The order of the low levels of BH₃⁶⁺ (line, R = 0.8 bohr)

Two electrons move in the continuum around fixed nuclei: B, H(1), H(2) and H(3) lie on a line in that order, with spacing R, where R = 0.8. In atomic units Ĥ = h₁ + h₂ + 1/r₁₂, with h = −∇²/2 − 5/r_B − 1/r_H(1) − 1/r_H(2) − 1/r_H(3). Energies omit the nuclear repulsion, 2·1/0.8 + 5/0.8 + 1/1.6 + 5/1.6 + 5/2.4 ≈ 14.583. The point group is C∞v, of whose rotations about the z axis only multiples of 45° are used to sort the states. Levels are numbered 1¹Σ⁺, 2¹Σ⁺, … in each sector. How much of their order can be proved?

Bounds are rounded outwards (lower ones down, upper ones up). Gaps come from the printed numbers.

The states of h below −1.64 are counted by the eigenvalues above 1 of its Birman–Schwinger kernel. Expanding that in 2024 Sturmians, with a bound on the rest, shows that eigenvalue number 28 is at most 0.98, so there are only 27: 9×σ + 5×π + 3×δ + φ. Gaussian orbitals |i⟩ approximate those, and 3×π + 7×σ + δ more allow for correlation. Bounds on their residuals prove h ≥ Σ eᵢ|i⟩⟨i| − 1.64(1 − P), where P projects on all 42. These are the main ones used below, with their radius about the centre of charge, their mean inverse distance from each kind of centre (which shows where they sit) and their e:

orbital | √⟨r²⟩ | ⟨1/r_B⟩ | ⟨1/r_H(1)⟩ | ⟨1/r_H(2)⟩ | ⟨1/r_H(3)⟩ | e
1σ | 0.679 | 4.99 | 1.28 | 0.63 | 0.42 | −14.812
2σ | 0.813 | 1.27 | 1.99 | 1.24 | 0.66 | −6.503
1π | 1.09 | 1.32 | 1.03 | 0.64 | 0.44 | −5.105
3σ | 1.46 | 1.28 | 0.79 | 0.56 | 0.42 | −4.649
4σ | 1.5 | 0.86 | 0.94 | 1.39 | 1.18 | −4.374
2π | 1.6 | 0.72 | 0.79 | 0.79 | 0.61 | −3.263
5σ | 1.9 | 0.68 | 0.85 | 0.70 | 0.53 | −3.093
1δ | 1.8 | 0.67 | 0.65 | 0.53 | 0.41 | −2.818

Without repulsion a configuration has its bare energy, the sum of its e. A state with an electron outside P is only known to lie above −14.812 − 1.64 = −16.452, a ceiling on every bound from these orbitals. Bazley's projection restores part of the repulsion: by Cauchy–Schwarz, 1/r₁₂ is at least the operator that is (Q r₁₂ Q)⁻¹ on a set Q of configurations and 0 elsewhere, so that replacement lowers every level. Here Q holds all 1764 products, and the true Ĥ in the same space gives upper bounds (46 s). Each gap is relative to the level's distance below the one-electron ion at −14.809.

level | leading configuration (uncertified) | its bare energy | lower | upper | gap
1¹Σ⁺ | (1σ)² 98% | −14.812 − 14.812 = −29.624 | −26.872 | −26.648 | 1.9%
1³Σ⁺ | 1σ 2σ 97% | −14.812 − 6.503 = −21.315 | −20.305 | −20.292 | 0.24%
2¹Σ⁺ | 1σ 2σ 94% | −14.812 − 6.503 = −21.315 | −20.184 | −20.144 | 0.75%
1³Π | 1σ 1π 97% | −14.812 − 5.105 = −19.917 | −18.806 | −18.789 | 0.43%
1¹Π | 1σ 1π 94% | −14.812 − 5.105 = −19.917 | −18.704 | −18.666 | 0.99%
2³Σ⁺ | 1σ 4σ 64% | −14.812 − 4.374 = −19.186 | −18.522 | −18.506 | 0.43%
3¹Σ⁺ | 1σ 4σ 62% | −14.812 − 4.374 = −19.186 | −18.450 | −18.415 | 0.97%
3³Σ⁺ | 1σ 3σ 66% | −14.812 − 4.649 = −19.461 | −18.428 | −18.415 | 0.36%
4¹Σ⁺ | 1σ 3σ 65% | −14.812 − 4.649 = −19.461 | −18.296 | −18.253 | 1.2%
2³Π | 1σ 2π 95% | −14.812 − 3.263 = −18.075 | −17.420 | −17.402 | 0.69%
2¹Π | 1σ 2π 92% | −14.812 − 3.263 = −18.075 | −17.397 | −17.372 | 0.98%
4³Σ⁺ | 1σ 5σ 95% | −14.812 − 3.093 = −17.905 | −17.283 | −17.267 | 0.65%
5¹Σ⁺ | 1σ 5σ 94% | −14.812 − 3.093 = −17.905 | −17.272 | −17.254 | 0.74%
1³Δ | 1σ 1δ 96% | −14.812 − 2.818 = −17.630 | −17.010 | −16.993 | 0.78%
1¹Δ | 1σ 1δ 96% | −14.812 − 2.818 = −17.630 | −17.009 | −16.991 | 0.82%

The same calculation puts every other level at −16.840 or above, so exactly 5·1 + 3·2 + 4·3 + 3·6 = 41 states lie lower, counting each level's spin and spatial degeneracy. The proved order is 1¹Σ⁺ < 1³Σ⁺ < 2¹Σ⁺ < 1³Π < 1¹Π < 2³Σ⁺ < {3¹Σ⁺, 3³Σ⁺} < 4¹Σ⁺ < 2³Π < 2¹Π < {4³Σ⁺, 5¹Σ⁺} < {1³Δ, 1¹Δ}, with overlapping enclosures in braces. Repulsion puts 3¹Σ⁺ below 4¹Σ⁺, although 1σ 4σ starts 0.275 above 1σ 3σ.

Separate Temple–Lehmann bounds with correlated Gaussians narrow 1¹Σ⁺ to [−26.6585750, −26.6585425], 1³Σ⁺ to [−20.293752, −20.293455] and 1³Π to [−18.79279, −18.79121].

Where one configuration makes up at least half of both a triplet and a singlet of the same symmetry, the best of these enclosures test Hund's rule. The means are those of the pure configuration in each spin:

configuration | levels | ⟨r₁₂⟩ | ⟨1/r₁₂⟩ | singlet − triplet | lower level
1σ 2σ | 1³Σ⁺, 2¹Σ⁺ | 1.11, 1.06 | 1.07, 1.28 | [0.109455, 0.149752] | triplet
1σ 1π | 1³Π, 1¹Π | 1.01, 0.953 | 1.19, 1.38 | [0.08721, 0.12679] | triplet
1σ 4σ | 2³Σ⁺, 3¹Σ⁺ | 1.76, 1.75 | 0.718, 0.832 | [0.056, 0.107] | triplet
1σ 3σ | 3³Σ⁺, 4¹Σ⁺ | 1.16, 1.13 | 1.05, 1.26 | [0.119, 0.175] | triplet
1σ 2π | 2³Π, 2¹Π | 1.75, 1.74 | 0.696, 0.731 | [0.005, 0.048] | triplet
1σ 5σ | 4³Σ⁺, 5¹Σ⁺ | 1.84, 1.84 | 0.667, 0.684 | [−0.005, 0.029] | undecided
1σ 1δ | 1³Δ, 1¹Δ | 1.73, 1.73 | 0.671, 0.676 | [−0.016, 0.019] | undecided